The ground-state spin of Fe₈ as a sulfide-bridged doubly bridged double cubane

Sites 1, 2, 7, 8 are Fe²⁺ (s = 2); sites 3, 4, 5, 6 are Fe³⁺ (s = 5/2). H = Σ J Sᵢ·Sⱼ over 14 bonds (model values, cm⁻¹):
J = 400 on 3–6, 4–5
J = 200 on 3–4, 5–6
J = 150 on 1–3, 1–4, 2–3, 2–4, 5–7, 5–8, 6–7, 6–8
J = 50 on 1–2, 7–8
Without diagonalizing, which total spin from 0 to 18 has the least energy E(S)? M is the total Sᶻ.

Bounds, including those in the coupled state's steps, are rounded outwards (lower ones down, upper ones up). Differences and the percentage come from the printed bounds.

Lieb–Mattis fails on the loop 1–2–3–1, with its 3 antiferromagnetic bonds. A best collinear state turns 3, 4, 7, 8 down and frustrates 1–2, 3–4, 5–6, 7–8, for an energy −13900 + 2×2900 = −8100 and |M| = 0.

S(A) sums the spins on the sites A, and a ⊗ b → c gives the sizes of two spins and of their sum. In a coupled state Sᵢ acts as gᵢS(A) (projection theorem), with g = 1 at first. Joining A to B adds the energy K times the product S(A)·S(B), where K = Σ J gᵢgⱼ over the bonds between them:
  Align S(1,2) to 4: g = 1/2, inner bonds 50×4 = 200.
  Align S(3,8) to 9/2: g = 4/9 for s = 2 and 5/9 for s = 5/2.
  Align S(4,7) to 9/2: g = 4/9 for s = 2 and 5/9 for s = 5/2.
  S(4,7) with S₅, 9/2 ⊗ 5/2 → 2: product (6 − 24.75 − 8.75)/2 = −13.75, K = 400×(5/9) + 150×(4/9) = 2600/9, energy −35750/9; g scales by (24.75 − 13.75)/6 = 11/6 and −5/6.
  S(1,2) with S(4,5,7), 4 ⊗ 2 → 2: product (6 − 20 − 6)/2 = −10, K = 2×150×(1/2)×(55/54) = 1375/9, energy −13750/9; g scales by (20 − 10)/6 = 5/3 and −2/3.
  S(1,2,4,5,7) with S₆, 2 ⊗ 5/2 → 9/2: product (24.75 − 6 − 8.75)/2 = 5, K = 200×(5/9) + 150×(−44/81) = 800/27, energy 4000/27; g scales by (6 + 5)/24.75 = 4/9 and 5/9.
  S(1,2,4,5,6,7) with S(3,8), 9/2 ⊗ 9/2 → 0: product (0 − 24.75 − 24.75)/2 = −24.75, K = 2×150×(10/27)×(5/9) + 200×(−220/729)×(5/9) + 150×(20/81)×(4/9) + 400×(5/9)×(5/9) + 150×(4/9)×(5/9) + 50×(−176/729)×(4/9) > 199.786, energy < −4944.7.
So min E ≤ 200 − 35750/9 − 13750/9 + 4000/27 − 4944.7 < −10096, with S = 0. A matrix-product state certifies E(0) ≤ −10714. Any sector with a lower bound above that is out.

Split H − 600M into solvable pieces, whose minima add up to a lower bound. M′ is a piece's own M:
  −100 S₁·S₂ is least at 2 ⊗ 2 → 4: 100×(−4) = −400; likewise S₇·S₈
  350 S₃·S₆ is least at 5/2 ⊗ 5/2 → 0: 350×(−8.75) = −3062.5; likewise S₄·S₅
  75 S(1,2,3,4)² − 600M′ is least at spin 3: 75×12 − 600×3 = −900; likewise S(5,6,7,8)²
  50 S(3,5)·S(4,6) is least at 5 ⊗ 5 → 0: 50×(−30) = −1500
Bonds in several pieces get their full J: 150 − 100 = 50 on 1–2; 150 + 50 = 200 on 3–4; 350 + 50 = 400 on 3–6 (and bonds equivalent by symmetry). The pieces' fields total 600 on every site. Subtract the squares' s(s+1) terms, 4425. The sum is −2×400 − 2×3062.5 − 2×900 − 1500 − 4425 = −14650, so at M = S, E(S) ≥ −14650 + 600S. That reaches −10714 at S ≈ 6.56, and excludes S ≥ 7.

A moment bound minimizes ⟨H⟩ requiring only ⟨O†O⟩ ≥ 0 for spin polynomials O of a given degree (at degree 3, scalars and vectors on connected sites), and that S² acts as S(S+1) in the moments used. Optimality adds two facts about a sector's lowest state: ⟨[H, Sᵢ·Sⱼ×Sₖ]⟩ = 0, and ⟨[O, [H, O]]⟩ ≥ 0 for O = Σ c Sᵢ·Sⱼ. Certified bounds on E(S) (costs are for S = 0), with a dash where one wasn't run:
S | multiplets | degree 1 (7 moments, <0.1 s) ≥ | degree 2 (67, <0.1 s) ≥ | + optimality (67, 0.1 s) ≥ | + degree 3 (278, 0.8 s) ≥ | trial ≤
0 | 1650 | −12601 | −10892 | −10836 | −10718 | −10714
1 | 4735 | −12546 | −10840 | −10789 | −10667 | −10658
2 | 7221 | −12437 | −10737 | −10691 | – | –
3 | 8844 | −12273 | −10581 | – | – | –
4 | 9500 | −12055 | −10372 | – | – | –
5 | 9250 | −11782 | −10105 | – | – | –
6 | 8290 | −11455 | −9781 | – | – | –
The spins not listed are already excluded.

Degree 1 removes none; degree 2 removes S = 3 to 6; optimality removes S = 2; degree 3 removes S = 1. E(0) is enclosed to 4 cm⁻¹ (0.037% of 10714). So the ground state has S = 0, as the collinear state suggests. The lowest level of another spin lies between −10691 + 10714 = 23 and −10658 + 10718 = 60 cm⁻¹ higher.

Uncertified, symmetrized ⟨Sᵢ·Sⱼ⟩ at S = 0 in the last relaxation (trial state in brackets), for one bond of each symmetry class: 4.00 (4.00) on 1–2, −3.78 (−3.79) on 1–3, −0.69 (−0.66) on 3–4, −7.88 (−7.88) on 3–6.